Building the Kantorovich potential of four electrons on 7 sites of a square lattice

A finite lattice model has four electrons, at most one per site. The sites are A (0,0), B (1,0), C (2,0), D (3,0), E (0,1), F (1,1), G (2,1):

  A B C D
  E F G

The Coulomb pair energy 60/r is rounded to w = 60, 42, 30, 27, 20, 19 at squared distances r² = 1, 2, 4, 5, 9, 10. The mean occupations are ρ = A 0.6, B 0.9, C 0.9, D 0.4, E 0.5, F 0.3, G 0.4. A plan is a mixture of configurations (lists of occupied sites) with these means, and V is the least mean repulsion of any plan. No quantum state with these occupations has less.

The pair energies are
   B  C  D  E  F  G
A 60 30 20 60 42 27
B    60 30 42 60 42
C       60 27 42 60
D          19 27 42
E             60 30
F                60

Given any potential u on the sites, call a configuration's repulsion minus its sum of u its net energy. If c is the lowest of the 35 net energies, averaging gives V ≥ c + Σ u_i ρ_i. Start from u = 0. The lowest configuration is ADEG, so V ≥ c = 20 + 60 + 27 + 19 + 42 + 30 = 198.

If every lowest configuration has at most k electrons in a set S, but ρ(S) > k, raising u on S by δ gains δ(ρ(S) − k), until a fuller configuration ties. Each step scans many sets for an S with a large gain. It lists the configurations that are lowest, then one that ties with them soonest and its present net energy.
1. S = ABC has ρ = 2.4 but gets 1 from ADEG. ACDE has 2 there, at 216, so δ = 18. Now u = (18, 18, 18, 0, 0, 0, 0), c = 180, V ≥ 223.2.
2. S = BC has ρ = 1.8 but gets at most 1 from ACDE, ADEG. BCDE has 2 there, at 238 − 18 − 18 = 202, so δ = 22. Now u = (18, 40, 40, 0, 0, 0, 0), c = 158, V ≥ 240.8.
3. S = BCFG has ρ = 2.5 but gets at most 2 from ACDE, BCDE. ABCG has 3 there, at 279 − 18 − 40 − 40 = 181, so δ = 23. Now u = (18, 63, 63, 0, 0, 23, 23), c = 112, V ≥ 252.3.
4. S = ABEF has ρ = 2.3 but gets 2 from ABCG, BCDE, BCEG. ABCF has 3 there, at 294 − 18 − 63 − 63 − 23 = 127, so δ = 15. Now u = (33, 78, 63, 0, 15, 38, 23), c = 82, V ≥ 256.8.
5. S = ADEFG has ρ = 2.2 but gets 2 from ABCF, ABCG, BCDE, BCEG. ABDG has 3 there, at 221 − 33 − 78 − 23 = 87, so δ = 5. Now u = (38, 78, 63, 5, 20, 43, 28), c = 72, V ≥ 257.8.
6. S = AE has ρ = 1.1 but gets 1 from ABCF, ABCG, ABDG, ACDF, BCDE, BCEG. ABCE has 2 there, at 279 − 38 − 78 − 63 − 20 = 80, so δ = 8. Now u = (46, 78, 63, 5, 28, 43, 28), c = 64, V ≥ 258.6.

The lowest configurations can now be mixed into ρ, and such a plan attains the bound:
probability | configuration | repulsion | sum of u
0.2 | ABCF | 60 + 30 + 42 + 60 + 60 + 42 = 294 | 230
0.2 | BCDE | 60 + 30 + 42 + 60 + 27 + 19 = 238 | 174
0.2 | BCEG | 60 + 42 + 42 + 27 + 60 + 30 = 261 | 197
0.1 | ABCE | 60 + 30 + 60 + 60 + 42 + 27 = 279 | 215
0.1 | ABCG | 60 + 30 + 27 + 60 + 42 + 60 = 279 | 215
0.1 | ABDG | 60 + 20 + 27 + 30 + 42 + 42 = 221 | 157
0.1 | ACDF | 30 + 20 + 42 + 60 + 42 + 27 = 221 | 157
Hence V = 0.2·294 + 0.2·238 + 0.2·261 + 0.1·279 + 0.1·279 + 0.1·221 + 0.1·221 = 258.6, which is 39.11 below the mean field, Σ_{i<j} w_ij ρ_i ρ_j = 297.71. Relative to that 39.11, the gap was 155% initially, 91% after step 1, 16% after step 3 and 2.0% after step 5.

Other starting points would have given:
trial potential | u, rounded | lowest | V ≥ | gap
the Hartree potential Σ_{j≠i} w_ij ρ_j | 142, 158, 146, 127, 136, 182, 158 | ADFG | 204.4 | 139%
the Fermi–Amaldi potential, 3/4 of Σ_{j≠i} w_ij ρ_j | 107, 118, 110, 96, 102, 136, 118 | ADFG | 207.8 | 130%
the potential of ρ less the one unit of charge nearest the site (its own first) | 118, 152, 140, 91, 106, 140, 122 | ACDF | 245.8 | 33%